The three lowest ¹D° levels of Li⁺, with all forces screened at κ = 0.01

Two electrons move in continuous space around a fixed nucleus of charge 3. In atomic units,
H = p₁²/2 + p₂²/2 − 3exp(−0.01r₁)/r₁ − 3exp(−0.01r₂)/r₂ + exp(−0.01r₁₂)/r₁₂.
The ¹D° sector has L = 2, odd parity and symmetry in the positions of 1 and 2. It has no s orbitals, so its continuum starts at E∞, the screened 2p energy of Li²⁺. Enclose its lowest levels E₁ ≤ E₂ ≤ E₃, relative to the binding energies Bₖ = E∞ − Eₖ, taking the bound on E₄ from a homotopy.

Bounds and the final ranges are rounded outwards (lower ends down, upper ends up), but Ritz values along the path to the nearest. Gaps, shortfalls and margins come from the printed numbers, unless stated otherwise.

The start. Dropping exp(−0.01r₁₂)/r₁₂ leaves H(0), two electrons in −3exp(−0.01r)/r. Counting nodes in interval arithmetic gives −1.0952483593 ≤ E∞ ≤ −1.0952483591. Every other orbital with l ≥ 1 lies above −0.48, and twice that exceeds E∞, so below E∞ one electron stays in 2p. Screening raises a level by between 0 and 0.03:
orbital | Coulomb | screened ≥ | Coulomb + 0.03
3d | −0.50000 | −0.47053 | −0.47000
4d | −0.28125 | −0.25228 | −0.25125
5d | −0.18000 | −0.15167 | −0.15000
6d | −0.12500 | −0.09741 | −0.09500
7d | −0.09184 | −0.06510 | −0.06184
8d | −0.07031 | −0.04452 | −0.04031
9d | −0.05556 | −0.03079 | −0.02556
10d | −0.04500 | −0.02132 | −0.01500
11d | −0.03719 | −0.01466 | −0.00719
12d | −0.03125 | −0.00992 | −0.00125
Adding E∞, the lowest ¹D° levels of H(0) are at least −1.56578 (2p3d), −1.34753 (2p4d), −1.24692 (2p5d), −1.19266 (2p6d), −1.16035 (2p7d), −1.13977 (2p8d), −1.12604 (2p9d), −1.11657 (2p10d), −1.10991 (2p11d) and −1.10517 (2p12d).

The homotopy. H(t) = H(0) + t exp(−0.01r₁₂)/r₁₂ increases with t, so a lower bound on a level holds for all later t. Each step picks a t at which level j is still under the known bound ρ on level j + 1, and bounds level j by Temple's inequality, Eⱼ ≥ ⟨H⟩ − σ²/(ρ − ⟨H⟩), for a function of 174 terms with variance σ². It starts from H(0)'s level 8, and rounds each bound down:
t | known | ⟨H(t)⟩ | σ² | new
0.395 | E₈ ≥ −1.11657 | −1.116661 | 1.68e-8 | E₇ ≥ −1.11685
0.76 | E₇ ≥ −1.11685 | −1.117051 | 4.58e-8 | E₆ ≥ −1.11728
1 | E₆ ≥ −1.11728 | −1.120724 | 7.72e-8 | E₅ ≥ −1.12075
1 | E₅ ≥ −1.12075 | −1.135024 | 9.19e-6 | E₄ ≥ −1.13567
So the index falls from 8 to 4, and that level's Ritz value at t = 1 is −1.13566.

The lowest Ritz values along the path, in the homotopy's space of 174 terms:
t | E₁ | E₂ | E₃ | E₄ | E₅
0 | −1.56577 | −1.34752 | −1.24690 | −1.19265 | −1.16034
0.25 | −1.49983 | −1.30936 | −1.22271 | −1.17633 | −1.14885
0.5 | −1.43712 | −1.27377 | −1.20037 | −1.16137 | −1.13841
0.75 | −1.37784 | −1.24082 | −1.17993 | −1.14781 | −1.12903
1 | −1.32228 | −1.21060 | −1.16141 | −1.13566 | −1.12072

Temple and Lehmann. Take the bound on E₄ as ρ = −1.13567. No level lies between E₃ and ρ, so (H − E₃)(H + 1.13567) ≥ 0. Any ψ with ⟨H⟩ < −1.13567 and variance σ² then gives E₃ ≥ ⟨H⟩ − σ²/(−1.13567 − ⟨H⟩). Temple's bound uses the third Rayleigh–Ritz function, and Lehmann's the function that maximizes the right-hand side, among
ψ = [Aw₂P(Ω) + Aw₁P(Ω − 2)] exp(−1.5r₁ − 0.52r₂) + Aw₂P(Ω − 2) exp(−2.2r₁ − 2.2r₂) + (1 ↔ 2),
where wⱼ = xⱼ + iyⱼ, A = w₁z₂ − z₁w₂, and each P(n) is any polynomial of degree n in r₁, r₂, r₁₂ (absent for n < 0). The table gives the Ritz upper bound, that function's variance, the two lower bounds, and the gap from Lehmann to Ritz.
Ω | terms | Ritz | σ² | Temple | Lehmann | gap/B₃ | seconds
1 | 4 | −0.514 | 0.227 | – | – | – | 0.07
2 | 12 | −1.1503 | 0.00292 | −1.35 | −1.215 | 0.98 | 0.3
3 | 28 | −1.1599 | 8.34e-4 | −1.195 | −1.1699 | 0.15 | 0.5
4 | 55 | −1.16131 | 8.50e-5 | −1.1647 | −1.16198 | 0.010 | 1
5 | 96 | −1.161403 | 9.73e-6 | −1.16179 | −1.161476 | 0.0011 | 3
6 | 154 | −1.1614097 | 5.80e-7 | −1.161433 | −1.1614148 | 7.7e-5 | 5
Up to Ω = 1 the Ritz value exceeds −1.13567, so no lower bound is given. Interval arithmetic certifies −1.1614148 ≤ E₃ ≤ −1.1614097, and the upper bound gives the scale B₃ ≈ 0.06616.

A certificate of 10 terms:
ψ = (1 − 0.217r₂ + 0.073r₁₂ − 0.00983r₂² − 0.0197r₂r₁₂ + 0.00205r₂³ + 0.00117r₂²r₁₂) Aw₂ exp(−1.5r₁ − 0.52r₂) + (−0.0805 + 0.0106r₂) Aw₁ exp(−1.5r₁ − 0.52r₂) + (0.606r₁₂) Aw₂ exp(−2.2r₁ − 2.2r₂) + (1 ↔ 2)
has ⟨H⟩ ≈ −1.15949 and σ² ≈ 2.743e-4. Subtracting 2.743e-4/0.02382 gives E₃ ≥ −1.1711, which is 0.15 B₃ short of the upper bound. Refitting without each term in turn, with unrounded coefficients, multiplies the shortfall by 2.3, 1.4, 1.9, 1.0, 1.9, 2.0, 1.8, 1.5, 1.3, 1.2.

What mattered for E₃. With the space at Ω = 5 restricted in one way at a time, the unrounded bounds lie this far from the unrounded Ritz value at Ω = 6, in units of B₃:
restriction | terms | Ritz above | Lehmann below
full space | 96 | 9.6e-5 | 9.9e-4
without exp(−2.2r₁ − 2.2r₂) | 76 | 2.4e-4 | 0.0047
no r₁₂ in P | 41 | 0.0027 | 0.070
even powers of r₁₂ in P | 60 | 4.3e-4 | 0.032
P linear in r₁₂ | 68 | 1.0e-4 | 0.0022
P quadratic in r₁₂ | 84 | 9.6e-5 | 0.0010
only the factor Aw₂ | 76 | 1.4e-4 | 0.0024

Level 2. The lower bound on E₃, rounded down, now serves as ρ = −1.1615, with
ψ = [Aw₂P(Ω) + Aw₁P(Ω − 2)] exp(−1.5r₁ − 0.65r₂) + Aw₂P(Ω − 2) exp(−2.2r₁ − 2.2r₂) + (1 ↔ 2).
Ω | terms | Ritz | σ² | Temple | Lehmann | gap/B₂ | seconds
1 | 4 | −1.2008 | 0.00311 | −1.280 | −1.273 | 0.63 | 0.09
2 | 12 | −1.2093 | 7.80e-4 | −1.226 | −1.2184 | 0.079 | 0.4
3 | 28 | −1.21055 | 6.01e-5 | −1.2118 | −1.21111 | 0.0049 | 0.7
4 | 55 | −1.210593 | 7.10e-6 | −1.21074 | −1.210666 | 6.3e-4 | 1
5 | 96 | −1.2105966 | 5.06e-7 | −1.210607 | −1.2106028 | 5.4e-5 | 2
6 | 154 | −1.21059678 | 4.08e-8 | −1.21059762 | −1.21059728 | 4.3e-6 | 4
So −1.21059728 ≤ E₂ ≤ −1.21059678, and the upper bound gives the scale B₂ ≈ 0.1153.

A certificate of 9 terms:
ψ = (1 − 0.31r₂ + 0.097r₁₂ + 0.045r₂² − 0.022r₂r₁₂ + 0.00064r₁r₁₂ − 0.0037r₂³ − 0.0001r₁r₂r₁₂ + 0.0005r₂r₁₂²) Aw₂ exp(−1.5r₁ − 0.65r₂) + (1 ↔ 2)
has ⟨H⟩ ≈ −1.21028 and σ² ≈ 1.62e-4. Subtracting 1.62e-4/0.04878 gives E₂ ≥ −1.2137, which is 0.027 B₂ short of the upper bound. Refitted without each term in turn, the shortfall grows by factors of 9.9, 5.8, 3.9, 3.1, 2.6, 1.0, 3.8, 1.0, 1.5.

Where the slack in E₂ is. By quadrature, each range of the larger distance holds these shares of the Ritz function's probability and variance:
max(r₁, r₂) | probability at Ω = 5 | σ² at Ω = 2 | σ² at Ω = 5
below 0.7 | < 0.1% | 5.9% | 4.9%
0.7 to 3 | 6.8% | 53.2% | 58.8%
3 to 10 | 43.9% | 31.5% | 29.0%
10 to 20 | 49.0% | 9.3% | 5.8%
above 20 | 0.3% | 0.1% | 1.5%

Level 1. The lower bound on E₂, rounded down, now serves as ρ = −1.211, with
ψ = [Aw₂P(Ω) + Aw₁P(Ω − 2)] exp(−1.5r₁ − 1.1r₂) + Aw₂P(Ω − 2) exp(−2.2r₁ − 2.2r₂) + (1 ↔ 2).
Ω | terms | Ritz | σ² | Temple | Lehmann | gap/B₁ | seconds
0 | 1 | −1.272 | 0.0232 | −1.66 | −1.66 | 1.7 | 0.05
1 | 4 | −1.3138 | 0.00486 | −1.362 | −1.338 | 0.11 | 0.08
2 | 12 | −1.3213 | 0.001095 | −1.3313 | −1.3233 | 0.0088 | 0.3
3 | 28 | −1.322209 | 1.44e-4 | −1.3236 | −1.32235 | 6.2e-4 | 0.6
4 | 55 | −1.3222789 | 1.09e-5 | −1.322377 | −1.3222876 | 3.8e-5 | 1
5 | 96 | −1.32228277 | 7.12e-7 | −1.3222892 | −1.32228348 | 3.1e-6 | 2
6 | 154 | −1.322282964 | 3.79e-8 | −1.32228331 | −1.322283020 | 2.5e-7 | 5
At Ω = 2, by the unrounded values, Lehmann gives up about 0.0014 in ⟨H⟩ to cut σ² from 0.001095 to 3.59e-4. So −1.322283020 ≤ E₁ ≤ −1.322282964, and the upper bound gives the scale B₁ ≈ 0.2270.

A certificate of 8 terms:
ψ = (r₂ + 0.24r₁₂ + 0.021r₂³ − 0.02r₁r₂² + 0.019r₁r₂r₁₂) Aw₂ exp(−1.5r₁ − 1.1r₂) + (−0.66) Aw₁ exp(−1.5r₁ − 1.1r₂) + (2.1r₂ + 1.6r₁) Aw₂ exp(−2.2r₁ − 2.2r₂) + (1 ↔ 2)
has ⟨H⟩ ≈ −1.32096 and σ² ≈ 3.10e-4. Subtracting 3.10e-4/0.10996 gives E₁ ≥ −1.3238, which is 0.0067 B₁ short of the upper bound. Refitted without each term in turn, the shortfall grows by factors of 22, 4.9, 4.0, 2.1, 2.1, 5.4, 4.4, 2.0.

Uncertified moments of three trial functions for E₁, where a cusp is the mean logarithmic slope of ψ/A at contact:
function | Ritz, Ω = 2 | Lehmann, Ω = 2 | Ritz, Ω = 6
⟨r₁⟩ = ⟨r₂⟩ | 3.085 | 2.955 | 3.162
⟨r₁₂⟩ | 4.961 | 4.730 | 5.105
⟨1/r₁₂⟩ | 0.2281 | 0.2384 | 0.2240
cusp in r₁ (Kato's value: −1.5) | −1.512 | −1.503 | −1.500

What the starting level buys:
start at t = 0 | steps in t | E₄ ≥ | margin over E₃'s upper bound, in B₃
E₄ ≥ −1.19266 | none | −1.19266 | too low
E₅ ≥ −1.16035 | 0.51 | −1.16099 | 0.0063
E₆ ≥ −1.13977 | 0.46, 0.895 | −1.14093 | 0.31
E₇ ≥ −1.12604 | 0.42, 0.82, 1 | −1.13568 | 0.39
E₈ ≥ −1.11657 | 0.395, 0.76, 1, 1 | −1.13567 | 0.39
E₉ ≥ −1.10991 | 0.37, 0.715, 1, 1, 1 | −1.13567 | 0.39
E₁₀ ≥ −1.10517 | 0.35, 0.675, 0.98, 1, 1, 1 | −1.13567 | 0.39

What follows. One unit of energy is about 27.211 eV, and the approximate values come from the lower ends. The last 2 columns show how far each lower bound falls short of the best upper one, divided by that level's scale.
k | Bₖ | ≈ Bₖ in eV | H(0) | Lehmann
1 | 0.227034604 to 0.227034661 | 6.18 | 1.1 | 2.5e-7
2 | 0.11534842 to 0.11534893 | 3.14 | 1.2 | 4.3e-6
3 | 0.0661613 to 0.0661665 | 1.80 | 1.3 | 7.7e-5
The fourth ¹D° level is bound by at most 0.041.